A particle in a heptomino

· · A B C D
E F G · · ·

A to G are unit squares. Bound the lowest eigenvalue λ of the continuum −∇² in the lettered region, with ψ = 0 on its walls. Is the five-point finite-difference eigenvalue a bound here?

Bounds are rounded outwards (lower ones down, upper ones up). Gaps and percentages come from the printed bounds.

Enlarging the region lowers λ, so the enclosing 6×2 box gives λ ≥ π²(1/36 + 1/4) ≥ 2.741. Rounding it into a disc of the same area 7 also lowers it (Faber–Krahn), so λ ≥ 2.4048²π/7 ≥ 2.595. Along a wall-to-wall chord of length ℓ, the kinetic energy is at least π²/ℓ² per unit probability. Summed over the axis-parallel chords through a point, 1/ℓ² is 1/16 + 1/4 = 5/16 in A; 1/9 + 1/4 = 13/36 in G; 1/16 + 1 = 17/16 in B, C and D; 1/9 + 1 = 10/9 in E and F. So λ ≥ 5π²/16 ≥ 3.084.

The inscribed 4×1 rectangle ABCD gives λ ≤ 17π²/16 ≤ 10.49. A better trial state mixes the normalized ground states of three rectangles, each extended by zero: u₁ on ABCD (4×1, level 10.49), u₂ on EFG (3×1, level 10.97) and u₃ on AG (1×2, level 12.34). Where they overlap, (∫uᵢuⱼ, ∫∇uᵢ·∇uⱼ) is (0.144, 0.445) for u₁u₃; (0.214, 0.767) for u₂u₃. These are rounded to the safe side, and ψ = 5u₁ + 4u₂ + 4u₃ has ∫ψ² ≥ 69.608 and ∫|∇ψ|² ≤ 677.554, so λ ≤ 9.734.

Hersch's method gives each shared edge its own number p, and adds p∫ψ² over that edge to the energy on one side and −p∫ψ² on the other, which changes nothing in total. Each square then separates into intervals with these Robin coefficients at their ends (∞ at walls), and λ is at least the lowest square's level. The table gives each interval's two coefficients and its ground state, with rounded constants and coordinates measured within the square, and adds up the exact levels, each rounded down.

square | x ends: ground state | y ends: ground state | level ≥
A | (∞, 1.6): sin(2.20x) | (0, ∞): cos(πy/2) | 4.83 + 2.46 = 7.29
B | (−1.6, 1.6): exp(−1.6x) | (∞, ∞): sin(πy) | −2.56 + 9.86 = 7.30
C | (−1.6, 1.7): sinh(1.60(1−x) + 1.7) | (∞, ∞): sin(πy) | −2.55 + 9.86 = 7.31
D | (−1.7, ∞): sinh(1.55(1−x)) | (∞, ∞): sin(πy) | −2.42 + 9.86 = 7.44
E | (∞, −1.7): sinh(1.55x) | (∞, ∞): sin(πy) | −2.42 + 9.86 = 7.44
F | (1.7, −1.6): sinh(1.60x + 1.7) | (∞, ∞): sin(πy) | −2.55 + 9.86 = 7.31
G | (1.6, ∞): sin(2.20(1−x)) | (∞, 0): sin(πy/2) | 4.83 + 2.46 = 7.29

Hence λ ≥ 7.29, set by A and G. Subdividing tightens this. Each row below uses the optimal p on its grid for the lower bound, and Rayleigh–Ritz with piecewise biquadratic functions for the upper one. Graded parts grow as 1:3:5:… from both ends.

parts per side | numbers p | functions | lower | upper | gap/upper | time
1 | 6 | 13 | 7.30 | 8.78 | 17% | 6 ms
2 equal | 40 | 81 | 7.82 | 8.64 | 9.5% | 10 ms
4 equal | 192 | 385 | 8.19 | 8.57 | 4.4% | 20 ms
8 equal | 832 | 1665 | 8.37 | 8.54 | 2.0% | 70 ms
8 graded | 832 | 1665 | 8.441 | 8.525 | 0.99% | 70 ms
16 graded | 3456 | 6913 | 8.498 | 8.522 | 0.28% | 0.3 s

The certificate's 7.29 closes 77% of the gap between the chords' 3.084 and the upper bound 8.522.

On a box, the five-point Laplacian always underestimates λ. On this region it gives, in floating point:

spacing | inner points | eigenvalue | verdict
1/2 | 13 | 8.201 | too low
1/3 | 40 | 8.596 | too high
1/4 | 81 | 8.654 | too high
1/6 | 205 | 8.646 | too high
1/8 | 385 | 8.623 | too high
1/12 | 913 | 8.591 | too high
1/16 | 1665 | 8.573 | too high
1/24 | 3841 | 8.554 | too high

It errs on both sides, so it is no bound of either kind.